Rydberg blockade on a 3×3 array, at detuning Δ = 3

9 atoms sit on a square grid of spacing 1:
  1  2  3
  4  5  6
  7  8  9
A radius of 1.2 blockades 12 pairs: 1–2, 1–4, 2–3, 2–5, 3–6, 4–5, 4–7, 5–6, 5–8, 6–9, 7–8, 8–9. No such pair may be doubly excited. In units of half the Rabi frequency, H = −Σ σˣᵢ − Δk on the allowed configurations, where k counts excited atoms and Δ = 3. Bound the lowest energy E₀.

Bounds, including those on Hψ/ψ, ⟨k⟩ and the cliques' levels, are rounded outwards (lower ones down, upper ones up). Widths come from the printed bounds.

Keeping the blockade only inside the cliques {1,2}, {3,6}, {4,7}, {5}, {8,9} enlarges the space, which can only lower the energy. Each clique is then a superatom whose drive grows as √size, with lowest level −(3 + √(9 + 4×2))/2 > −3.562 and −(3 + √(9 + 4×1))/2 > −3.303, so E₀ ≥ −4×3.562 − 3.303 = −17.551.

Off-diagonal elements are ≤ 0, so E₀ ≥ min Hψ/ψ for any ψ > 0 (Barta). The N(k) configurations with k excitations leave at most F(k) atoms free to be excited. Take ψ = 1.95ᵏ. Then Hψ/ψ (last column) is lowest for an excited set that leaves the most free:
k | N | such a set | its free atoms | F | −k/1.95 − 3k − 1.95F ≥
0 | 1 | {} | {1…9} | 9 | −17.55
1 | 9 | {1} | {3,5…9} | 6 | −15.22
2 | 24 | {1,3} | {5,7,8,9} | 4 | −14.83
3 | 22 | {1,3,5} | {7,9} | 2 | −14.44
4 | 6 | {1,3,5,7} | {9} | 1 | −16.01
5 | 1 | {1,3,5,7,9} | {} | 0 | −17.57
So this ψ gives E₀ ≥ −17.57. From above, ψ = 4.5ᵏ weights the rows by N×20.25ᵏ, mostly k = 3 (4.0%), k = 4 (21.9%) and k = 5 (73.9%). The unrounded weights give ⟨k⟩ ≥ 4.695, so E₀ ≤ −(3 + 2/4.5)⟨k⟩ ≤ −16.17.

Now let ψ be any function of k. Barta gives E₀ ≥ −16.54 if every ratio r(k) = ψ(k+1)/ψ(k) has F(k)r(k) ≤ 16.54 − 3k − k/r(k−1). Rounding each down:
  r(0) = 16.54/9 → 1.837
  r(1) = (16.54 − 3 − 1/1.837)/6 → 2.165
  r(2) = (16.54 − 6 − 2/2.165)/4 → 2.404
  r(3) = (16.54 − 9 − 3/2.404)/2 → 3.146
  r(4) = (16.54 − 12 − 4/3.146)/1 → 3.268
and finally 16.54 − 15 − 5/3.268 ≈ 0.010 ≥ 0. This is a tridiagonal eigenproblem with squared off-diagonals (k+1)F(k) = 9, 12, 12, 8, 5. Rayleigh's upper bound replaces F(k) by its mean (k+1)N(k+1)/N(k), giving 9, 2²×24/9 ≈ 10.7, 3²×22/24 ≈ 8.25, 4²×6/22 ≈ 4.36, 5²×1/6 ≈ 4.17.

Or each excited atom brings its own factor:
atoms | neighbours | factor | true occupation ≈
1, 3, 7, 9 | 1: {2,4} | 2.71 | 0.92
2, 4, 6, 8 | 2: {1,3,5} | 0.83 | <0.0001
5 | 5: {2,4,6,8} | 2.71 | 0.92
Of the 63 configurations, none is worse than the first of these three:
  none excited, all free: −5×2.71 − 4×0.83 ≥ −16.870
  {1,3,5,7,9} excited, none free: −15 − 5/2.71 ≥ −16.846
  {2,4,6,8} excited, none free: −12 − 4/0.83 ≥ −16.820
So E₀ ≥ −16.870, against −17.57 with one factor.

Barta's and Rayleigh's bounds, each optimized separately, with parameters counted after symmetry and widths relative to the 1.51423 that driving provably gains below −15:
  ψ(k), from the two tridiagonal eigenvalues (5 parameters): [−16.5335, −16.1907], 23%
  a factor per excited atom (3 parameters): [−16.8459, −16.5142], 22%
  × a function of k (7 parameters): [−16.5189, −16.5142], 0.31%
  × a factor per free atom (10 parameters): [−16.51452, −16.51422], 0.020%
  × pair factors at distance 2 in the blockade graph (13 parameters): [−16.514266, −16.514230], 0.0024%
  eigenvector (all 63 configurations): [−16.514231, −16.514230]

Eigenvectors also give E₀ ≥ −15.3765 at Δ = 2.75 and −17.6655 at 3.25. By concavity in Δ, the ground state's ⟨k⟩ lies between 4(16.51423 − 15.3765) = 4.55092 and 4(17.6655 − 16.51423) = 4.60508. So a measurement finds the one maximum independent set with probability ≥ ⟨k⟩ − 4 ≥ 0.55092 (numerically 0.64).